Counting the bound states of the Gaussian well

In the continuum in three dimensions, H = −∇² + V(r) (ħ = 1, mass ½), with V(r) = −150e^(−r²). For E = 0, −30 and −70, limit the number N(ℓ) of levels below E with angular momentum ℓ, and the total Σ(2ℓ + 1)N(ℓ).

Limits and their constants are rounded outwards to the digits shown (lower ones down, upper ones up), before being turned into whole counts. The tables' limits and the percentages come from the printed numbers.

In t = ln r, N(ℓ) counts the levels of −d²/dt² − q below −λ², where λ = ℓ + ½ and q = r²(E − V). At E = 0, q = 150r²e^(−r²), which peaks at r ≈ 1.0. As q ≤ 55.19 ≤ 7.5², only ℓ ≤ 6 can count (Hardy). Each nodal interval needs its own share of ∫q₊^p dt, where q₊ = max(q, 0) (Bargmann for p = 1, otherwise Glaser–Martin–Grosse–Thirring):
∫q₊ dt = 75, times 1/2, gives N ≤ 37.50/λ
∫q₊² dt = 5625/2 = 2812.5, times 3/16, gives N ≤ 527.4/λ³
∫q₊⁴ dt = 94921875/16 ≈ 5932600, times 945/8192, gives N ≤ 684400/λ⁷
∫√q₊ dt = 5√3 √π ≈ 15.350, times 2/π, gives N ≤ 9.78, as V is monotonic (Calogero–Cohn)
Solvable wells in t, with y ∝ r^b, give both limits. Morse's c + A(2y − y²) has ⌈(√A − √(λ² − c))/|b| − ½⌉ levels. Pöschl and Teller's c + Ay/(1 + y)² has ⌈(√(A + b²/4) − 2√(λ² − c))/b − ½⌉ levels. A negative count means none. Interval arithmetic proves:
(a) Aimed at ℓ = 4, y = r^(2/3) allows q ≥ −118.2 + 170(2y − y²), so N ≥ ⌈19.057 − 3√(λ² + 118.2)/2⌉.
(b) Aimed at ℓ = 0, y = (r/1.1)^(3/2) allows q ≥ −2.15 + 53(2y − y²), so N ≥ ⌈4.353 − 2√(λ² + 2.15)/3⌉.
(c) Aimed at ℓ = 4, y = (r/0.92)³ allows q ≤ 5.93 + 212y/(1 + y)², so N ≤ ⌈4.380 − 2√(λ² − 5.93)/3⌉ for λ² > 5.93.
(d) Aimed at ℓ = 0, y = (r/0.8)^(5/2) allows q ≤ 0.13 + 268y/(1 + y)², so N ≤ ⌈6.068 − 4√(λ² − 0.13)/5⌉.
The table has the three integral limits that depend on λ, which are to be rounded down, and the lettered ones, which are to be rounded up. Then come the range that all the limits prove, Calogero and Cohn's included, and the true N from a validated node count.
ℓ | p=1 | p=2 | p=4 | (a) | (b) | (c) | (d) | proved | N
0 | 75.0 | 4220 | 87700000 | 2.73 | 3.32 | none | 5.80 | 4–6 | 5
1 | 25.0 | 157 | 40100 | 2.59 | 2.95 | none | 4.91 | 3–5 | 4
2 | 15.0 | 33.8 | 1130 | 2.32 | 2.42 | 4.01 | 4.09 | 3–5 | 3
3 | 10.8 | 12.4 | 107 | 1.92 | 1.82 | 2.71 | 3.29 | 2–3 | 3
4 | 8.34 | 5.79 | 18.4 | 1.40 | 1.19 | 1.86 | 2.48 | 2 | 2
5 | 6.82 | 3.17 | 4.50 | 0.78 | 0.55 | 1.10 | 1.68 | 1–2 | 1
6 | 5.77 | 1.93 | 1.40 | 0.05 | −0.09 | 0.37 | 0.88 | 1 | 1
The total, 95, is bracketed by 4 + 9 + 15 + 14 + 18 + 11 + 13 = 84 and 6 + 15 + 25 + 21 + 18 + 22 + 13 = 120. For ℓ ≤ 6, Bargmann alone allows 498, and all the integrals 235. Numerically, as λ rises from ½, N drops at λ ≈ 0.792, 2.347, 3.848, 5.311 and 6.744. These have Σλ ≈ 19.042 and Σλ³ ≈ 526.94, which are 51% and 99.9% of their Lieb–Thirring limits, 37.50 and 527.4.

At E = −30, q = 30r²(5e^(−r²) − 1), which peaks at r ≈ 0.79 and vanishes at 1.27. As q ≤ 31.44 ≤ 6.5², only ℓ ≤ 5 can count. The integrals are about 35.858, 769.19, 528880 and 9.7423, so N ≤ 17.93/λ, 144.3/λ³, 61010/λ⁷ and 6.21.
(a) Aimed at ℓ = 4, y = (r/0.79)^(5/4) allows q ≥ −20.73 + 52(2y − y²), so N ≥ ⌈5.268 − 4√(λ² + 20.73)/5⌉.
(b) Aimed at ℓ = 0, y = (r/0.82)² allows q ≥ 31(2y − y²), so N ≥ ⌈2.283 − λ/2⌉.
(c) Aimed at ℓ = 4, y = (r/0.76)⁴ allows q ≤ 10.16 + 88y/(1 + y)², so N ≤ ⌈1.898 − √(λ² − 10.16)/2⌉ for λ² > 10.16.
(d) Aimed at ℓ = 0, y = (r/0.67)^(5/2) allows q ≤ 0.11 + 136y/(1 + y)², so N ≤ ⌈4.192 − 4√(λ² − 0.11)/5⌉.
ℓ | p=1 | p=2 | p=4 | (a) | (b) | (c) | (d) | proved | N
0 | 35.9 | 1160 | 7810000 | 1.60 | 2.03 | none | 3.90 | 3–4 | 3
1 | 11.96 | 42.8 | 3580 | 1.43 | 1.53 | none | 3.03 | 2–4 | 2
2 | 7.18 | 9.24 | 99.96 | 1.11 | 1.03 | none | 2.21 | 2–3 | 2
3 | 5.13 | 3.37 | 9.49 | 0.67 | 0.53 | 1.18 | 1.41 | 1–2 | 1
4 | 3.99 | 1.59 | 1.64 | 0.14 | 0.03 | 0.31 | 0.61 | 1 | 1
5 | 3.26 | 0.87 | 0.41 | −0.45 | −0.47 | −0.34 | −0.19 | 0 | 0
The total, 35, is bracketed by 3 + 6 + 10 + 7 + 9 = 35 and 4 + 12 + 15 + 14 + 9 = 54.

At E = −70, q = 150r²e^(−r²) − 70r², which peaks at r ≈ 0.59 and vanishes at 0.873. As q ≤ 12.51 ≤ 4.5², only ℓ ≤ 3 can count. The integrals are about 13.325, 112.42, 12143 and 5.8287, so N ≤ 6.663/λ, 21.08/λ³, 1401/λ⁷ and 3.72.
(a) Aimed at ℓ = 2, y = (r/0.59)^(3/2) allows q ≥ −7.57 + 20(2y − y²), so N ≥ ⌈2.481 − 2√(λ² + 7.57)/3⌉.
(b) Aimed at ℓ = 0, y = (r/0.59)² allows q ≥ 12(2y − y²), so N ≥ ⌈1.232 − λ/2⌉.
(c) Aimed at ℓ = 2, y = (r/0.55)⁴ allows q ≤ 3.06 + 40y/(1 + y)², so N ≤ ⌈1.159 − √(λ² − 3.06)/2⌉ for λ² > 3.06.
(d) Aimed at ℓ = 0, y = (r/0.45)³ allows q ≤ 0.17 + 64y/(1 + y)², so N ≤ ⌈2.214 − 2√(λ² − 0.17)/3⌉.
ℓ | p=1 | p=2 | p=4 | (a) | (b) | (c) | (d) | proved | N
0 | 13.4 | 169 | 180000 | 0.61 | 0.98 | none | 2.03 | 1–3 | 2
1 | 4.45 | 6.25 | 81.998 | 0.39 | 0.48 | none | 1.26 | 1–2 | 1
2 | 2.67 | 1.35 | 2.30 | 0.002 | −0.02 | 0.27 | 0.58 | 1 | 1
3 | 1.91 | 0.50 | 0.22 | −0.49 | −0.52 | −0.35 | −0.10 | 0 | 0
The total, 10, is bracketed by 1 + 3 + 5 = 9 and 3 + 6 + 5 = 14.